Delsarte–Yudin bounds for 20 particles on the sphere S³ with the soft-core repulsion 1/(1 + (r/1.2)⁶)

N = 20 classical particles lie on the unit sphere in ℝ⁴, and r is the chord between two. The energy E sums 1/(1 + (r/1.2)⁶) over all 190 pairs, and E₀ is its minimum. Particles may coincide.

Bounds, including those on the energy's second difference in N, are rounded outwards (lower ones down, upper ones up). Gaps and the slack on the trial come from the printed bounds.

Write 1/(1 + (r/1.2)⁶) as f(t), with t = x·y = 1 − r²/2. The zonal polynomials of S³ are P₁ = t, P₂ = (4t² − 1)/3, P₃ = 2t³ − t, P₄ = (16t⁴ − 12t² + 1)/5, P₅ = (16t⁵ − 16t³ + 3t)/3, … By the addition theorem, each structure factor S_k = 1 + (1/10) Σ_pairs P_k(t) is a sum of squares. For h = Σ c_k P_k,
E = 200 c₀ − 10 h(1) + Σ_pairs (f − h) + 10 Σ_(k≥1) c_k S_k,
so E₀ ≥ 200 c₀ − 10 h(1) if h ≤ f and c₁, c₂, … ≥ 0. Numerically f = 0.390 + 0.595 P₁ + 0.256 P₂ − 0.0900 P₃ − 0.155 P₄ − 0.0568 P₅ + 0.0233 P₆ + … The negative P₃ term rules out h = f.

Linear programs find h, and interval arithmetic proves h ≤ f. The dual optimum (uncertified) gives a particle w partners at each contact point t, and its first negative S_k shows the least degree worth trying next.
degree | t (w) with w ≥ 0.01 | f(t) | lower bound | next S_k ≤ −0.002 (k ≤ 20) | seconds
1 | −0.053 (19) | 0.242 | 46.06 | S₂ = −5.3 | 0.05
2 | −1 (0.87), −0.178 (15.5), 1 (2.6) | 0.045, 0.186, 1 | 55.518 | – | 0.02

The best of 300 descents puts the particles on 5 sites, to within r = 0.02: 5 sites holding 4. Pairs of sites lie at t = −1/4 (×10). Its S_k start 0, 0, 7.5, 5.0, 1.3, 4.5. Its verified energy gives 55.518 ≤ E₀ ≤ 55.671. Random positions average 74.01, so the correlation energy (the amount that the upper bound saves) is 18.34. Relative to the correlation energy, the gap is 52% at degree 1 and 0.83% at 2.

A short certificate is exactly
h = 0.32757 + 0.4777 P₁ + 0.1947 P₂,
with h ≤ f proved on 14 subintervals. It has h(1) = 0.99997 against f(1) = 1, so E₀ ≥ 55.514. Its slack on the trial is 0.157. From unrounded values, the S_k supply under 0.1% of that. The table shares out the rest, assigning the trial's pairs to the nearest local minimum of f − h.
t | P₁, P₂ | f | h | pairs | share of slack
−1 | −1, 1 | 0.04458 | 0.04457 | 0 | 0%
−0.178 | −0.178, −0.291 | 0.18589 | 0.18586 | 160 | 99.4%
1 | 1, 1 | 1.00000 | 0.99997 | 30 | 0.6%

The same h gives E₀ ≥ 0.163785N² − 0.499985N for every N.
N | lower | trial's sites × occupancy | upper
18 | 44.066 | 3×4 + 2×3 | 44.572
19 | 49.626 | 4×4 + 1×3 | 50.015
20 | 55.514 | 5×4 | 55.671
21 | 61.729 | 1×5 + 4×4 | 62.165
22 | 68.272 | 2×5 + 3×4 | 68.849
With the best bounds for 20, this puts E₀(21) − 2E₀(20) + E₀(19) between 0.01 and 1.2.

Must particles come close? If all pairs have r ≥ r₀, h ≤ f is only needed there, and degree 20 gives E ≥ 55.551 for r₀ = 0.05, E ≥ 55.649 for r₀ = 0.1 and E ≥ 56.063 for r₀ = 0.2. The last exceeds the upper bound, so every ground state has a pair with r < 0.2.